Choosing N-representability conditions beyond P, Q and G: 5 electrons in 9 orbitals of MgGa at 3.70 Å

MgGa, with its nuclei 3.70 Å apart along z. We keep 5 electrons in 9 localized ROHF/def2-SVP orbitals of the doublet, and freeze the other 38. Filled in the mean field: 1 = s(Ga), 2 = s(Mg). Half filled: 3 = px(Ga). Empty: 4 = py(Mg), 5 = px(Mg), 6 = pz(Ga), 7 = pz(Mg), 8 = outer sd(Ga), 9 = outer sd′(Ga). Outer orbitals lie beyond the valence shells.

H = Σ h_pq E_pq + ½ Σ (pq|rs)(E_pq E_rs − δ_qr E_ps), where E_pq = a_p†a_q + b_p†b_q, and a and b annihilate up and down electrons. Our bounds are for this finite model, defined by these rounded integrals, with h_pq = h_qp, (pq|rs) = (qp|rs) = (rs|pq) and all others zero. Repulsion integrals under 10 were replaced by their mean field. All energies are in millihartree.
h11 = −1392, h22 = −972, h33 = −1030, h44 = −777, h55 = −784, h66 = −1053, h77 = −806, h88 = −676, h99 = −723, h12 = −30, h16 = 56, h17 = 29, h18 = 65, h19 = 78, h26 = 54, h27 = −94, h29 = 12, h35 = 14, h67 = 61, h68 = 47, h69 = −11, h78 = −58, h79 = −5, h89 = −30
(11|11) = 366, (11|22) = 147, (11|33) = 301, (11|44) = 132, (11|55) = 137, (11|66) = 326, (11|77) = 148, (11|88) = 297, (11|99) = 285, (22|22) = 275, (22|33) = 141, (22|44) = 254, (22|55) = 251, (22|66) = 155, (22|77) = 258, (22|88) = 146, (22|99) = 143, (33|33) = 284, (33|44) = 129, (33|55) = 136, (33|66) = 267, (33|77) = 141, (33|88) = 264, (33|99) = 261, (44|44) = 258, (44|55) = 226, (44|66) = 139, (44|77) = 231, (44|88) = 134, (44|99) = 131, (55|55) = 252, (55|66) = 143, (55|77) = 229, (55|88) = 138, (55|99) = 136, (66|66) = 320, (66|77) = 154, (66|88) = 268, (66|99) = 259, (77|77) = 263, (77|88) = 146, (77|99) = 142, (88|88) = 265, (88|99) = 246, (99|99) = 252
(13|13) = 61, (16|16) = 70, (18|18) = 31, (19|19) = 30, (24|24) = 55, (25|25) = 53, (26|26) = 13, (27|27) = 56, (36|36) = 16, (38|38) = 31, (39|39) = 44, (45|45) = 14, (47|47) = 15, (57|57) = 14, (68|68) = 19, (69|69) = 18, (89|89) = 14
(11|17) = −29, (11|18) = −41, (11|19) = −47, (11|26) = −34, (11|27) = 32, (11|35) = −29, (11|68) = −11, (11|78) = 28, (11|79) = 15, (11|89) = −35, (22|16) = −28, (22|17) = 10, (22|26) = 25, (22|29) = −12, (22|35) = 16, (22|68) = −23, (22|78) = −14, (22|79) = −16, (33|17) = −20, (33|18) = −41, (33|19) = −11, (33|26) = −25, (33|27) = 29, (33|35) = −24, (33|78) = 24, (33|79) = 10, (33|89) = −33, (44|16) = −23, (44|26) = 25, (44|29) = −10, (44|35) = 14, (44|68) = −20, (44|78) = −13, (44|79) = −13, (55|16) = −22, (55|26) = 23, (55|35) = 17, (55|68) = −19, (55|78) = −12, (55|79) = −12, (66|17) = −21, (66|18) = −20, (66|19) = −45, (66|26) = −31, (66|27) = 33, (66|35) = −21, (66|78) = 23, (66|79) = 11, (66|89) = −27, (77|16) = −29, (77|17) = 10, (77|26) = 19, (77|29) = −10, (77|35) = 13, (77|68) = −22, (77|78) = −16, (77|79) = −15, (88|17) = −19, (88|18) = −33, (88|19) = −22, (88|26) = −23, (88|27) = 26, (88|35) = −22, (88|78) = 22, (88|89) = −29, (99|17) = −18, (99|18) = −28, (99|19) = −17, (99|26) = −22, (99|27) = 29, (99|35) = −20, (99|78) = 20, (99|79) = 10, (99|89) = −27
(12|16) = −13, (13|15) = −12, (13|38) = −34, (13|39) = 40, (16|27) = −10, (16|68) = 20, (16|69) = −24, (18|89) = 11, (24|46) = 12, (25|56) = 12, (27|78) = 13, (38|39) = −21

How cheaply can we bound the energy E of the lowest doublet to within 3? The variational 2-RDM (two-electron reduced density matrix) lower bound, or bootstrap, is a semidefinite program. Its unknowns are the one- and two-body moments (expectation values), and it minimizes ⟨H⟩ under conditions that the true state meets. The moments that it finds, the minimizer, need not be those of any state. They can be taken real, and averaged over spin rotations and the changes of orbitals' signs that leave H unchanged. For an open shell, averaging over rotations makes the program smaller but the bound weaker. We start with the sum rules ⟨N⟩ = 5, ⟨E_pq N⟩ = 5⟨E_pq⟩ and ⟨S²⟩ = ¾, and with ⟨O†O⟩ ≥ 0 for every O that removes two electrons (the P condition), adds two (Q) or moves one (G). At each step we try further conditions, going on to larger ones, up to a limit, if none gains much. We shortlist them by their results, and from that list keep the cheapest that meets the target, or else the cheapest that gains at least nine tenths as much as the best.

For orbital 1, say, α1 = a1†a1, β1 = b1†b1, α1′ = 1 − α1, n1 = E11, m1 = 2 − n1, q1 = n1 − 1, S1 is its spin, and z1, s1 and d1 project on zero, single and double occupation. A configuration lists the number of electrons in each orbital. The upper bound comes from a truncated configuration-interaction (CI) trial state, here CISD (up to two electrons moved from 221000000), at −3746.11. Its main configurations, with their weights rounded down, are 221000000 91.5%, 201200000 2.2%, 201000200 2.0%, 201020000 1.9%, 021002000 1.0%, 121000001 0.42%. We build several such states with the help of full CI, which is affordable here, and pick one with a small error. Full CI also guides the search, by showing how much is left to gain. Numbers are computed in floating point unless they are called proved. Proved bounds are rounded outwards. Unproved energies and gains can be off by 1 in their last digit, as we round them so that they add up. Working uses the printed numbers, an expectation value given without working uses the unrounded moments, and a 0 may be a small number rounded.

Step 1. P, Q and G give −3759.56, which leaves a gap of 13.45. We show a few of the moments, rounded, in units of 10⁻⁴. We mostly pick ones that differ a lot from the trial state's, or that a test below depends on.
moment | meaning | trial state | minimizer
q3 | excess electrons in px(Ga) | 4 | −3206
s3 | px(Ga) singly occupied | 9996 | 6719
z1 | s(Ga) empty | 122 | 303
m1q3 | holes in s(Ga) times excess electrons in px(Ga) | 4 | 206
S1·S3 | spin correlation of s(Ga) and px(Ga) | −28 | 40
E62 | an electron from s(Mg) to pz(Ga) | 264 | −637
E76 | an electron from pz(Ga) to pz(Mg) | −93 | −1542
Against the trial state, the minimizer changes the terms of H that move no electrons by +43.9. Among the others, it saves most on moving an electron from pz(Ga) to pz(Mg) (−17.7), then an electron from s(Mg) to pz(Ga) (−7.7), then a pair from s(Ga) to px(Ga) (−6.6).

Erdahl's T1 condition is ⟨O†O + OO†⟩ ≥ 0 for any sum O of products of three annihilators. The three-body terms cancel. T2 is like T1, but for products of a creator followed by two annihilators. The negative eigenvalues of the whole T1 matrix, over spin orbitals, add up to −2899 in those units, with most weight on products of the orbitals 136 (20%), 167 (13%), 156 (7%) and 133 (7%). Those of T2 add up to −18043, led by 2†26 (3%), 2†27 (3%), 5†27 (2%) and 1†13 (2%).

To find the numbered tests, we scan thousands of simple inequalities at the minimizer, and pick a few that it breaks, favouring short ones with a large estimated gain.

(1) W = S1·S6 − 3 S1·S3 vanishes unless s(Ga) has an unpaired electron. If only orbital 6 has one too, W ≥ −¾, and if only 3 has, W ≥ −¾. If both have, W is −½ in the quartet and ½ ± ½√13 in the doublets. So, rounding down, W ≥ −(11/8) s1.
⟨(11/8) s1 + S1·S6 − 3 S1·S3⟩ = (11/8)(16) + (−13) − 3(40) = −111, which is impossible. The trial state gives 182. Mixing in 111/293 ≈ 38% of the trial state would repair it, so alone it can close at most that much of the gap.

(2) X = α3 + β3 − α1′ takes integer values, so X(X − 1) ≥ 0.
⟨½X(X − 1)⟩ = ⟨α1′ − α1′α3 − α1′β3 + α3β3⟩ = 311 − 194 − 220 + 37 = −66, which is impossible. The trial state gives 1.9.

T2′ extends T2 by letting each of its two squares add its own single annihilators, on any of the same orbitals, to O. Braces limit O to some orbitals. Three sets in braces give the orbitals for each of O's three factors. Doublet or quartet limits O to that spin. We can ask that a few orbitals have a positive reduced density matrix, with only the electron numbers and spins that the other orbitals can complete. Its higher moments are new unknowns, shared with any other condition on those orbitals.
A condition's cost is its number of Lagrange multipliers: one for an equation or inequality, and r(r + 1)/2 for each spin block with r rows, which makes 10044 for P, Q and G. Its least eigenvalue is that of its matrix at the current minimizer, in the moments' units, with a row for each distinct product of operators. Its gain is the rise in the bound when we add it and solve again. A density matrix has a row for each allowed state. Higher moments are chosen to make the least eigenvalue as large as possible, even where kept conditions share them.
To search for good orbitals for a type of condition, we estimate the gains of many choices, solve with up to three of the most promising, and list the best. Other candidates may just take the orbitals of a numbered test. In all we solve with 7 conditions, and list 6.
condition | cost | least eigenvalue | gain
(2) alone | 1 | – | 0.14
(1) alone | 1 | – | 0.11
density matrix of {1,3} | 15 | −18 | 0.24
T1 on {1,3}{1,3,6}{3,5,6,8,9} | 583 | −164 | 1.14
T2′ on {1,3,9} | 606 | −120 | 0.92
quartet T2 on {1,2,6,7,8,9}†{1,6,7}{2,6,7} | 666 | −119 | 1.63
We keep quartet T2 on {1,2,6,7,8,9}†{1,6,7}{2,6,7}, and the gap falls to 11.82.

Step 2.
moment | meaning | trial state | minimizer
q3 | excess electrons in px(Ga) | 4 | −2483
s3 | px(Ga) singly occupied | 9996 | 7458
q3n6 | excess electrons in px(Ga) times electrons in pz(Ga) | 0 | −1609
E76 | an electron from pz(Ga) to pz(Mg) | −93 | −1166
E74² | a pair from py(Mg) to pz(Mg) | 435 | 545

The negative eigenvalues of T1 add up to −1930, led by 136 (25%), 133 (9%), 225 (9%) and 156 (7%). Those of T2 add up to −12653, led by 5†35 (3%), 1†13 (3%), 5†56 (3%) and 5†27 (2%).

(3) This tests the spins and occupations of s(Ga), px(Ga) and pz(Ga) with the T1 operators u = a1b3a6, v = a1a3b6 and w = a1b5a6, writing (u,v) for ⟨u†v + vu†⟩.
(u,u) = ⟨α1β3α6 + α1′β3′α6′⟩ = ⟨α1′ − α1′β3 − α1′α6 + β3α6⟩ = 292 − 191 − 202 + 98 = −3, which is already impossible
(v,v) = ⟨α1α3β6 + α1′α3′β6′⟩ = ⟨α1′ − α1′α3 − α1′β6 + α3β6⟩ = 292 − 174 − 200 + 98 = 16
(w,w) = ⟨α1β5α6 + α1′β5′α6′⟩ = ⟨α1′ − α1′β5 − α1′α6 + β5α6⟩ = 292 − 36 − 202 + 120 = 174
(u,v) = ⟨−a3†b6†b3a6⟩ = 89
(u,w) = ⟨−b5†b3α1′ + b5†b3α6⟩ = −(−60) + 53 = 113
(v,w) = ⟨−a6†b5†b6a3⟩ = 30
For O = 3u − 2v − w, (O,O) = 9(−3) + 4(16) + 174 − 12(89) − 6(113) + 4(30) = −1415, which is impossible. The trial state gives 476.

(4) An orbital that is empty or doubly occupied acts as a spin ½ (Anderson's pseudospin), which adding a pair flips. W = ¼[(n4 − 1)(n7 − 1) + (E47² + E74²)] is a product of the pseudospins of py(Mg) and pz(Mg). It is ¼ or −¾ if neither is singly occupied, and otherwise 0. So W ≤ ¼(1 − s7).
⟨¼(1 − s7) − W⟩ = ⟨¼ n4 + ½ d7 − ¼ n4n7 − ½ E74²⟩ = ¼(593) + ½(268) − ¼(137) − ½(545) = −24.5, which is impossible. The trial state gives 0.2.

We solve with 17 conditions, and list 11.
condition | cost | least eigenvalue | gain
(4) alone | 1 | – | 0.07
density matrix of {4,7} | 15 | −12 | 0.09
T1 on {1,3,5,6} | 220 | −112 | 0.72
T1 on {1,9}{1,3,6}{1,3,5,6} | 396 | −139 | 1.13
quartet T2 on {5,6,7}†{1,5,6,7}{3,5,6,7} | 465 | −92 | 0.24
T2′ on {1,3,9} | 606 | −100 | 0.68
density matrix of {1,3,5,6} | 847 | −3.4 | 1.59
T1 on {1,3,6}{1,2,8,9}{1,3,5,6} | 1827 | −154 | 1.67
T1 on {1,3,5,6,8,9} | 2695 | −150 | 2.15
T2′ on {1,3,8,9} | 2928 | −129 | 1.59
T2′ on {1,2,7,8,9}†{3,5}{1,2,9} | 3240 | −131 | 1.61
We keep T1 on {1,3,5,6,8,9}, and the gap falls to 9.67.

Step 3.
moment | meaning | trial state | minimizer
d4 | py(Mg) doubly occupied | 225 | 297
q3 | excess electrons in px(Ga) | 4 | −2246
s3 | px(Ga) singly occupied | 9996 | 7676
S4·S7 | spin correlation of py(Mg) and pz(Mg) | 0 | 28
E76 | an electron from pz(Ga) to pz(Mg) | −93 | −1077

The negative eigenvalues of T1 add up to −1251, led by 167 (18%), 225 (12%), 224 (10%) and 227 (9%). Those of T2 add up to −10536, led by 1†13 (3%), 5†27 (2%), 7†25 (2%) and 5†56 (2%).

(5) The spin of pz(Mg) can couple to py(Mg) only while that holds one electron, and S4·S7 is −¾ in a singlet and ¼ in a triplet. So S4·S7 ≤ ¼ s4.
⟨¼ s4 − S4·S7⟩ = ¼(12) − 28 = −25, which is impossible. The trial state gives 0.

We solve with 13 conditions, and list 10.
condition | cost | least eigenvalue | gain
(5) alone | 1 | – | 0.06
(5) for every choice of orbitals | 72 | – | 0.09
density matrix of {1,2,6,7} | 847 | −3.5 | 1.58
T1 on {1,3,6}{1,2,8,9}{1,3,5,6} | 1827 | −14 | 0.08
T2′ on {1,3,8,9} | 2928 | −64 | 0.74
quartet T2 on {1,4,5,6,7}†{1,3,4,5,6,7}{2,3,4,5,6,7} | 5565 | −67 | 0.33
T1 on {2,3,5,6,7}{1,2,3,4,5,7}{1,3,4,5,6,7} | 6735 | −117 | 0.69
T2′ on {1,2,3,6,7} | 10455 | −149 | 1.82
quartet T2 on {1,2,4,5,6,7}†{1,3,4,5,6,7,9}{2,3,4,5,6,7,9} | 14196 | −79 | 0.84
T1 on {1,2,3,4,5,6,7,9} | 15792 | −122 | 0.90
The last addition has cut the gain of T1 on {1,3,6}{1,2,8,9}{1,3,5,6} from 1.67 to 0.08. We keep T2′ on {1,2,3,6,7}, and the gap falls to 7.85.

Step 4.
moment | meaning | trial state | minimizer
d5 | px(Mg) doubly occupied | 196 | 290
q3 | excess electrons in px(Ga) | 4 | −1380
s3 | px(Ga) singly occupied | 9996 | 8544
S3·S5 | spin correlation of px(Ga) and px(Mg) | 0 | −122
E76 | an electron from pz(Ga) to pz(Mg) | −93 | −702
Against the trial state, the minimizer changes the terms of H that move no electrons by +25.3. Among the others, it saves most on moving an electron from pz(Ga) to pz(Mg) (−7.4), then an electron from s(Ga) to outer sd′(Ga) (−3.7), then an electron from s(Mg) to pz(Ga) (−3.6).

The negative eigenvalues of T1 add up to −597, led by 225 (20%), 224 (17%), 227 (14%) and 136 (10%). Those of T2 add up to −6975, led by 5†35 (5%), 1†13 (4%), 5†56 (3%) and 5†25 (3%).

(6) The spin of px(Mg) can't pair fully with s(Ga) and px(Ga) at once. They have spin j ≤ 1, and its product with a spin ½ is at least −(j + 1)/2. So S5·(S1 + S3) ≥ −s5.
⟨s5 + S1·S5 + S3·S5⟩ = 29 + (−4) + (−122) = −97, which is impossible. The trial state gives 4.4.

We solve with 10 conditions, and list 8.
condition | cost | least eigenvalue | gain
density matrix of {1,3,5} | 104 | −4.4 | 0.15
(6) for every choice of orbitals | 252 | – | 0.07
density matrix of {1,3,8,9} | 847 | −1.8 | 1.18
density matrix of {1,2,6,7} | 847 | −0.67 | 0.50
density matrices of {1,2,3,9} and {1,3,8,9} | 1694 | −1.8 | 1.31
T1 on {2,4,6,7}{1,2,4,5,6}{2,3,5,6,7} | 5060 | −67 | 0.23
all of T1 | 32490 | −72 | 0.80
T2′ on {2,3,4,5,6,7,9}†{1,2,4,5,6,7}{1,2,4,5,6,7} | 41611 | −87 | 1.27
We keep the density matrix of {1,3,8,9}, and the gap falls to 6.67.

Step 5.
moment | meaning | trial state | minimizer
d5 | px(Mg) doubly occupied | 196 | 295
q3 | excess electrons in px(Ga) | 4 | −1635
s3 | px(Ga) singly occupied | 9996 | 8258
S3·S5 | spin correlation of px(Ga) and px(Mg) | 0 | −168
E76 | an electron from pz(Ga) to pz(Mg) | −93 | −815

The negative eigenvalues of T2 add up to −6366, led by 5†35 (7%), 5†25 (3%), 5†56 (3%) and 5†34 (3%).

(7) X = β1′ + α3 + α5 − α1′ − β5 takes integer values, so X(X − 1) ≥ 0.
⟨½X(X − 1)⟩ = ⟨α1′ + β5 − α1′β1′ − α1′α3 + β1′α3 − α1′α5 + β1′α5 + α1′β5 − β1′β5 + α3α5 − α3β5 − α5β5⟩ = 234 + 315 − 187 − 128 + 102 − 29 + 19 + 19 − 29 + 2 − 114 − 295 = −91, which is impossible. The trial state gives 20.1.

condition | cost | least eigenvalue | gain
(7) for every choice of orbitals | 252 | – | 0.11
density matrices of {1,3,5,6} and {3,4,5,7} | 1694 | −2.3 | 1.00
density matrices of {1,2,3,9} and {1,3,8,9} | 1694 | −0.77 | 0.13
T2′ on {1,2,3,5,6,7} | 30201 | −135 | 1.49
quartet T2 | 52650 | −107 | 0.81
We keep T2′ on {1,2,3,5,6,7}, and the gap falls to 5.18.

Step 6.
moment | meaning | trial state | minimizer
d4 | py(Mg) doubly occupied | 225 | 283
q3 | excess electrons in px(Ga) | 4 | −1773
s3 | px(Ga) singly occupied | 9996 | 8150
S4·S7 | spin correlation of py(Mg) and pz(Mg) | 0 | 19
E76 | an electron from pz(Ga) to pz(Mg) | −93 | −826

The negative eigenvalues of T1 add up to −136, led by 136 (18%), 166 (17%), 119 (12%) and 167 (11%). Those of T2 add up to −1901, led by 4†34 (6%), 1†13 (4%), 4†46 (4%) and 4†24 (4%).

(8) W = S4·S6 − 3 S4·S7 vanishes unless py(Mg) has an unpaired electron. If only orbital 6 has one too, W ≥ −¾, and if only 7 has, W ≥ −¾. If both have, W is −½ in the quartet and ½ ± ½√13 in the doublets. So, rounding down, W ≥ −(11/8) s4.
⟨(11/8) s4 + S4·S6 − 3 S4·S7⟩ = (11/8)(12) + (−27) − 3(19) = −67.5, which is impossible. The trial state gives 0.

We solve with 7 conditions, and list 6.
condition | cost | least eigenvalue | gain
(8) alone | 1 | – | 0.04
(8) for every choice of orbitals | 504 | – | 0.06
density matrix of {1,3,4,7} | 847 | −1.4 | 0.07
density matrices of {1,3,5,6} and {3,4,5,7} | 1694 | −1.6 | 0.38
T2′ on {1,3,6,8,9} | 10455 | −22 | 0.41
all of T1 | 32490 | −27 | 0.29
We keep the density matrices of {1,3,5,6} and {3,4,5,7}, and the gap falls to 4.80.

Step 7.
moment | meaning | trial state | minimizer
n6 | electrons in pz(Ga) | 244 | 1604
q3 | excess electrons in px(Ga) | 4 | −1719
s3 | px(Ga) singly occupied | 9996 | 8184
E62 | an electron from s(Mg) to pz(Ga) | 264 | −144
E76 | an electron from pz(Ga) to pz(Mg) | −93 | −822
Against the trial state, the minimizer changes the terms of H that move no electrons by +23.8. Among the others, it saves most on moving an electron from pz(Ga) to pz(Mg) (−8.9), then an electron from s(Mg) to pz(Ga) (−3.6), then a pair from s(Ga) to px(Ga) (−2.8).

The negative eigenvalues of T2 add up to −1517, led by 4†24 (4%), 1†13 (4%), 4†46 (4%) and 4†44 (3%).

We solve with 4 conditions, and list 3.
condition | cost | least eigenvalue | gain
density matrices of {2,4,6}, {4,6,7}, {4,6,8} and {4,6,9} | 416 | −2.2 | 0.17
density matrix of {2,3,4,6} | 847 | −0.89 | 0.22
T2′ on {1,3,6,8,9} | 10455 | −15 | 0.31
We keep T2′ on {1,3,6,8,9}, and the gap falls to 4.49.

Step 8.
moment | meaning | trial state | minimizer
n6 | electrons in pz(Ga) | 244 | 1135
q3 | excess electrons in px(Ga) | 4 | −1132
s3 | px(Ga) singly occupied | 9996 | 8789
E62 | an electron from s(Mg) to pz(Ga) | 264 | −52
E76 | an electron from pz(Ga) to pz(Mg) | −93 | −587

The negative eigenvalues of T1 add up to −63, led by 119 (22%), 136 (17%), 118 (14%) and 224 (10%). Those of T2 add up to −1474, led by 4†24 (5%), 1†13 (4%), 4†44 (3%) and 4†46 (3%).

condition | cost | least eigenvalue | gain
density matrices of {2,3,4}, {2,4,6}, {4,6,7} and {4,6,9} | 416 | −2.2 | 0.18
density matrix of {2,3,4,6} | 847 | −0.91 | 0.19
T2′ on {2,4,5,6,7,9} | 30201 | −33 | 0.27
all of T1 | 32490 | −11 | 0.16
We keep T2′ on {2,4,5,6,7,9}, and the gap falls to 4.22.

We stop here, at our limit of eight steps.

These eight additions cost 87214, and fall short of the target. Leaving out each addition in turn would lose 0.00, 0.01, 0.00, 0.18, 0.45, 0.25, 0.31 and 0.27. For comparison, P, Q and G would leave 9.16 with all of T1 at a cost of 32490, or 2.11 with all of T2′ at a cost of 332028.

For the member of the multiplet with Sz = S, which S₊ annihilates, instead of the average over rotations, P, Q and G alone would cost 29151 and leave an energy gap of 7.60.

For the conditions that we kept, the Lagrange multipliers write H as a constant plus terms with nonnegative expectation values (a sum-of-squares certificate, too long to print). Rounding them and the trial state, checking in exact arithmetic and rounding the result outwards proves −3750.34 ≤ E ≤ −3746.11.
Evaluating the certificate in the trial state shows where the remaining gap is, rounded so as to add up: 0.49 in P, 0.46 in Q, 0.90 in G, 0.09 in T1 on {1,3,5,6,8,9}, 0.25 in the density matrix of {1,3,8,9}, 1.03 in T2′ on {1,2,3,5,6,7}, 0.13 in the density matrices of {1,3,5,6} and {3,4,5,7}, 0.58 in T2′ on {1,3,6,8,9} and 0.29 in T2′ on {2,4,5,6,7,9}. The other conditions have under 0.01 each. Full CI gives −3747.80, so 1.69 of the gap is the trial state's own error.